Casimir bounds for Cu₈ as a triakis tetrahedron

All 8 sites are Cu²⁺ (s = 1/2). H = Σ J Sᵢ·Sⱼ over 18 bonds (model values, cm⁻¹):
J = 60 on 1–4, 2–3, 2–4, 2–6, 2–7, 4–6, 4–7, 5–7, 6–7, 6–8
J = 20 on 1–2, 1–7, 2–8, 3–4, 3–6, 4–5, 5–6, 7–8
Bound E₀, the lowest of its 256 energies, by splitting H into solvable pieces.

Bounds are rounded outwards (lower ones down, upper ones up). Gaps, the slack and its shares come from the printed numbers.

If H is a sum of pieces, E₀ is at least the sum of their lowest eigenvalues. S(A) sums the spins on the sites A, so S(A)² = Σ s(s+1) + 2Σ Sᵢ·Sⱼ. Two such spins of sizes a and b, coupled to c (written a ⊗ b → c), have S(A)·S(B) = [c(c+1) − a(a+1) − b(b+1)]/2. Images are under the 8 symmetries generated by (2 7)(3 5), (1 8)(4 6) and (1 3)(2 4)(5 8)(6 7).

Minimizing each bond, E₀ ≥ −8×20×(1/2)×(1/2 + 1) − 10×60×(1/2)×(1/2 + 1) = −570. That would need S₂·S(1,3,4,6,7,8) = −6×0.75 = −4.5, below its minimum −2.

A star is a site with some of its neighbours. A linear program shares the couplings among stars:
  5 S₂·S(1,3,4,6) ≥ −5×(1/2)×(2 + 1) = −7.5 [8 images]
  15 S₂·S(1,3,7) ≥ −15×(1/2)×(3/2 + 1) = −18.75 [8 images]
  20 S₂·S(3,4,6) ≥ −20×(1/2)×(3/2 + 1) = −25; likewise S₄·S(1,2,7), S₆·S(2,7,8) and S₇·S(4,5,6)
Pairs in several pieces get their full J: 15 + 5 = 20 on 1–2; 20 + 2×15 + 2×5 = 60 on 1–4; 2×20 + 4×5 = 60 on 2–4; 4×15 = 60 on 2–7 (and pairs equivalent by symmetry). So E₀ ≥ −8×7.5 − 8×18.75 − 4×25 = −310. No weights do better: ⟨Sᵢ·Sⱼ⟩ = −0.25 on 1–2, 1–7, 2–4, 2–6, 2–7, 2–8, 3–4, 3–6, 4–5, 4–6, 4–7, 5–6, 6–7, 7–8; −0.75 on 1–4, 2–3, 5–7, 6–8 obeys all such inequalities at this energy. But it makes S(1,2,4)² = 2.25 + 2×(−2×0.25 − 0.75) = −0.25, below its minimum 0.75.

Adding triangles and tetrahedra:
  10 S(2,4,6,7)² ≥ 0
  10 S(1,2,4)² ≥ 10×(1/2)×(3/2) = 7.5 [8 images]
  20 S₂·S(3,7) ≥ −20×(1/2)×(1 + 1) = −20; likewise S₄·S(1,6), S₆·S(4,8) and S₇·S(2,5)
Pairs in several pieces get their full J: 3×20 = 60 on 1–4, 2–4, 2–7 (and pairs equivalent by symmetry). Subtract the squares' s(s+1) terms, 280×0.75 = 210. So E₀ ≥ 8×7.5 − 4×20 − 210 = −230. Bicliques such as S(2,4)·S(1,3,6,7) gain nothing.

S(A)², S(B)² and S(A)·S(B) commute, so mixed pieces are solvable too, bonded or not:
  (35/8) S(1,2,3,4,6)² ≥ (35/8)×(1/2)×(3/2) = 105/32 [8 images]
  10 S₂·S(3,4,6,7) + (5/4) S(3,4,6,7)² is least at 1/2 ⊗ 2 → 3/2: 10×(−3/2) + (5/4)×6 = −15/2 [4 images]
  −(35/4) S(1,4)·S(3,5) + (35/8) S(1,4)² is least at 1 ⊗ 1 → 2: −(35/4)×1 + (35/8)×2 = 0 [4 images]
  (25/4) S₁·S₄ ≥ −(25/4)×(1/2)×(1/2 + 1) = −75/16; likewise S₂·S₃, S₅·S₇ and S₆·S₈
  −20 S₁·S₆ ≥ −20×(1/2)×(1/2) = −5; likewise S₂·S₅, S₃·S₇ and S₄·S₈
Pairs in several pieces get their full J: 3×35/4 + 5/2 − 35/4 = 20 on 1–2; 2×35/4 − 2×35/4 = 0 on 1–3; 10 + 5×35/4 + 25/4 = 60 on 1–4; 2×35/4 + 5/2 − 20 = 0 on 1–6; 2×10 + 4×35/4 + 2×5/2 = 60 on 2–4, 2–7 (and pairs equivalent by symmetry). Subtract the squares' s(s+1) terms, 230×(3/4) = 345/2. So E₀ ≥ 8×105/32 − 4×15/2 − 4×75/16 − 4×5 − 345/2 = −215.

Any state's mean energy bounds E₀ from above. A collinear state with 2, 4, 5, 8 down frustrates 1–7, 2–4, 2–8, 3–6, 4–5, 6–7 and gives −8×15 − 4×5 + 4×5 + 2×15 = −90. In a coupled state Sᵢ acts as gᵢS(A) (projection theorem), with g = 1 at first. Joining A to B adds the energy K times the product S(A)·S(B), where K = Σ J gᵢgⱼ over the bonds between them:
  S₁ with S₄, 1/2 ⊗ 1/2 → 0: product (0 − 0.75 − 0.75)/2 = −0.75, K = 60, energy −45.
  S₂ with S₃, 1/2 ⊗ 1/2 → 0: product (0 − 0.75 − 0.75)/2 = −0.75, K = 60, energy −45.
  S₆ with S₈, 1/2 ⊗ 1/2 → 0: product (0 − 0.75 − 0.75)/2 = −0.75, K = 60, energy −45.
  S₅ with S₇, 1/2 ⊗ 1/2 → 0: product (0 − 0.75 − 0.75)/2 = −0.75, K = 60, energy −45.
So E₀ ≤ −4×45 = −180, with S = 0.

method | certified E₀ | relative gap to −195.127
18 bonds | ≥ −570.00 | 192%
+ 244 stars | ≥ −310.00 | 59%
+ 21 triangles and tetrahedra | ≥ −230.00 | 18%
+ 67 bicliques | ≥ −230.00 | 18%
24 pieces as above | ≥ −215.00 | 10%
SDP, ⟨O†O⟩ ≥ 0 for O linear in the spins (7 moments, <0.1 s) | ≥ −270.01 | 38%
SDP, O quadratic (45 moments, <0.1 s) | ≥ −195.212 | 0.044%
collinear | ≤ −90.00 | 54%
coupled | ≤ −180.00 | 7.8%
diagonalization (blocks ≤ 28, <0.1 s) | −195.128 to −195.127 | 0

Uncertified ⟨Sᵢ·Sⱼ⟩, averaged over images, in the ground state (coupled state in brackets): 0.030 (0.000) on 1–2, −0.684 (−0.750) on 1–4, −0.032 (0.000) on 2–4, −0.233 (0.000) on 2–7. The last split's slack, −195.127 + 215 = 19.873, divides among its pieces by how far their means in that state (from unrounded correlations) exceed their minima:
piece | mean | minimum | share with images
−20 S₁·S₆ | −3.45 | −5 | 31%
10 S₂·S(3,4,6,7) + 1.25 S(3,4,6,7)² | −6.23 | −7.5 | 26%
4.375 S(1,2,3,4,6)² | 3.84 | 105/32 | 22%
−8.75 S(1,4)·S(3,5) + 4.375 S(1,4)² | 0.63 | 0 | 13%
6.25 S₁·S₄ | −4.27 | −4.6875 | 8%

Diagonalization finds S = 0 for the ground state. It puts other total spins, led by 1, above −160.59, so at least 34.537 cm⁻¹ higher.